Bose–Hubbard model on the comb at filling 1

Each site of the infinite comb (a backbone of A sites, each with one B site hanging from it) holds any number of bosons, n = b†b. An A site (1/2 of all) has 2 backbone bonds and 1 tooth bond, and a B site has 1 tooth bond.
H = −Σ_backbone K_ij − ¼ Σ_tooth K_ij + Σ u_i, with K_ij = b_i†b_j + h.c. and u = 5n(n − 1).
Bound e, the lowest energy per site at mean density ⟨n⟩ = 1.

Bounds and percentage ranges are rounded outwards (lower ends down, upper ends up). Gaps and other percentages come from the printed numbers.

Anderson's bound writes H as a sum of overlapping cluster Hamiltonians h, each at least its lowest level. A chemical potential handles the density: replacing u by v = u − 5n shifts e by −5. Each h conserves N = Σ n, so small N can be diagonalized (levels at or near the minimum are rounded down, to certified floors). For the tail of large N, h is bounded by a sum of one-site floors, since ±K_ij ≤ n_i + n_j.
A backbone bond has h = −K₁₂ + (4/9)(v₁ + v₂). On |1, 1⟩, |2, 0⟩ (symmetrized) it is [−40/9, −2; −2, 0]. For N = 0…3 the lowest levels are 0, −3.2222, −5.21192, −4.4911. For whole n the floor is (20/9)n² − (49/9)n ≥ 2n − 6 on each end, so h ≥ 2N − 12, which is at least −4 from N = 4 on.
A tooth bond, from A to B, has h = −¼K₁₂ + (1/9)v₁ + v₂. On |0, 2⟩, |1, 1⟩, |2, 0⟩ it is [0, −¼√2, 0; −¼√2, −50/9, −¼√2; 0, −¼√2, 0]. For N = 0…3 the lowest levels are 0, −5.014, −5.6002, −5.0831. For whole n the floor is (5/9)n² − (49/36)n ≥ 2n − 61/12 on A and 5n² − 10.25n ≥ 2n − 7.25 on B, so h ≥ 2N − 37/3, which is at least −4.33334 from N = 4 on.
So e ≥ 5 + 1/2 × (−5.21192) + 1/2 × (−5.6002) ≥ −0.4061.

For the star of bonds around an A site, let h be 0.78u − 3.66n at the centre, plus the mean of 0.22u − 1.24n − K over its 2 backbone neighbours, plus u − 4.9n − 0.25K for its tooth neighbour. For N = 0…7 the lowest levels are 0, −4.9531, −8.7446, −9.6544, −10.3148, −10.2408, −9.7926, −8.7361. For whole n the floor is 3.9n² − 8.81n ≥ 1.2n − 6.11 on the centre, 0.55n² − 1.67n ≥ 1.2n − 3.66 on each of 2 tips and 5n² − 10.15n ≥ 1.2n − 6.35 on one tip, so h ≥ 1.2N − 19.78, which is at least −10.18 from N = 8 on. The stars add up to H with u replaced by u − 4.9n, so e ≥ 4.9 + 1/2 × (−10.3148) ≥ −0.2574.

Trial states bound e from above. The best Gutzwiller product of one-site states that was found has probabilities P(0), P(1), … ≈ 0.045, 0.910, 0.045, <0.001, … with |⟨b⟩| = 0.49 on A, and 0.001, 0.998, 0.001, <0.001, … with |⟨b⟩| = 0.07 on B. From its unrounded amplitudes, on-site energy 0.2304 and hopping −0.2514 give e ≤ −0.0210. Products of clusters of 2 and 1 sites, holding 1/2 of the backbone bonds, give −0.0962. A pair gas starts from n = 1 everywhere, with energy 0. Exciting a bond to (|2, 0⟩ + |0, 2⟩)/√2 costs Δ = 10, with matrix element τ = 2 and 1/2 on backbone and tooth bonds. Let ψ be the square root of a distribution that excites disjoint bonds with weight y² each, y = 0.18 and 0.047. As ψ ≥ 0 and no off-diagonal element of H is positive, other hops can be dropped, and a bond that is excited with probability w adds at most w(Δ − 2τ/y). The monomer–dimer recursion gives w ≥ 0.02943 and 0.002074. With 1/2 and 1/2 bonds per site that adds at most −0.1915, so e ≤ −0.1915. Matrix-product states of bond dimension 2, 4, 8 and 12 give −0.1172, −0.2109, −0.2104 and −0.2110.

In the table, a cluster's bonds first have equal weights within a class, each with its share of its ends. Then each u, n and bond gets its own weight. The chemical potential is optimized for every entry. Sectors up to the listed N (lower for a row's smaller clusters) are certified one by one, on symmetric states, which hold the lowest level by Perron–Frobenius. A double star is a bond and every bond that touches it. A ball of radius 2 has the sites within two steps of one, and their bonds. An asterisk means that the tail's floor is reached, so a higher N could do better. Gaps from the reweighted bounds to −0.2110 are relative to T = 0.419, the size of the hopping energy in the matrix-product state.
clusters | sites | N ≤ | states in the largest sector | e ≥ (equal) | e ≥ (reweighted) | gap | seconds
bonds | 2, 2 | 24 | 25 | −0.4061 | −0.3766 | 40% | 0.2
stars | 4 | 8 | 95 | −0.2721 | −0.2574 | 11% | 0.1
sections 2 sites long | 4 | 8 | 85 | −0.3644 | −0.3644 | 37% | 0.06
sections 3 sites long | 6 | 12 | 3164 | −0.2768 | −0.2560 | 11% | 1
double stars | 6, 4 | 12 | 3108 | −0.2599 | −0.2282 | 4.1% | 1
sections 4 sites long | 8 | 15 | 85272 | −0.2538 | −0.2275 | 3.9% | 46
balls of radius 2 | 8, 4 | 15 | 85602 | −0.2522 | −0.2188* | 1.9% | 35

For the balls of radius 2, leaving the weights of n, of u or of the bonds unoptimized gives −0.2377, −0.2477 or −0.2393. With all weights free, also making equivalent sites agree on every P(n) up to n = 4 gives −0.2181. Thus −0.2181 ≤ e ≤ −0.2110, and the Gutzwiller bound is too high by 45% to 48% of T.

With the hopping scaled by s, using reweighted double stars:
s | e ≥ | Gutzwiller e ≤ | its largest |⟨b⟩|
1/4 | −0.0135 (limited by the tail) | 0.0000 | 0
1/2 | −0.0546 (limited by the tail) | 0.0000 | 0
3/4 | −0.1256 | 0.0000 | 0
5/4 | −0.3617 | −0.1165 | 0.68
3/2 | −0.5230 | −0.2580 | 0.77
2 | −0.9112 | −0.6203 | 0.86
As e is concave in s, the true hopping energy at s = 1 is at least (−0.3617 + 0.211)/0.25 = −0.6028 and at most (−0.211 + 0.1256)/0.25 = −0.3416.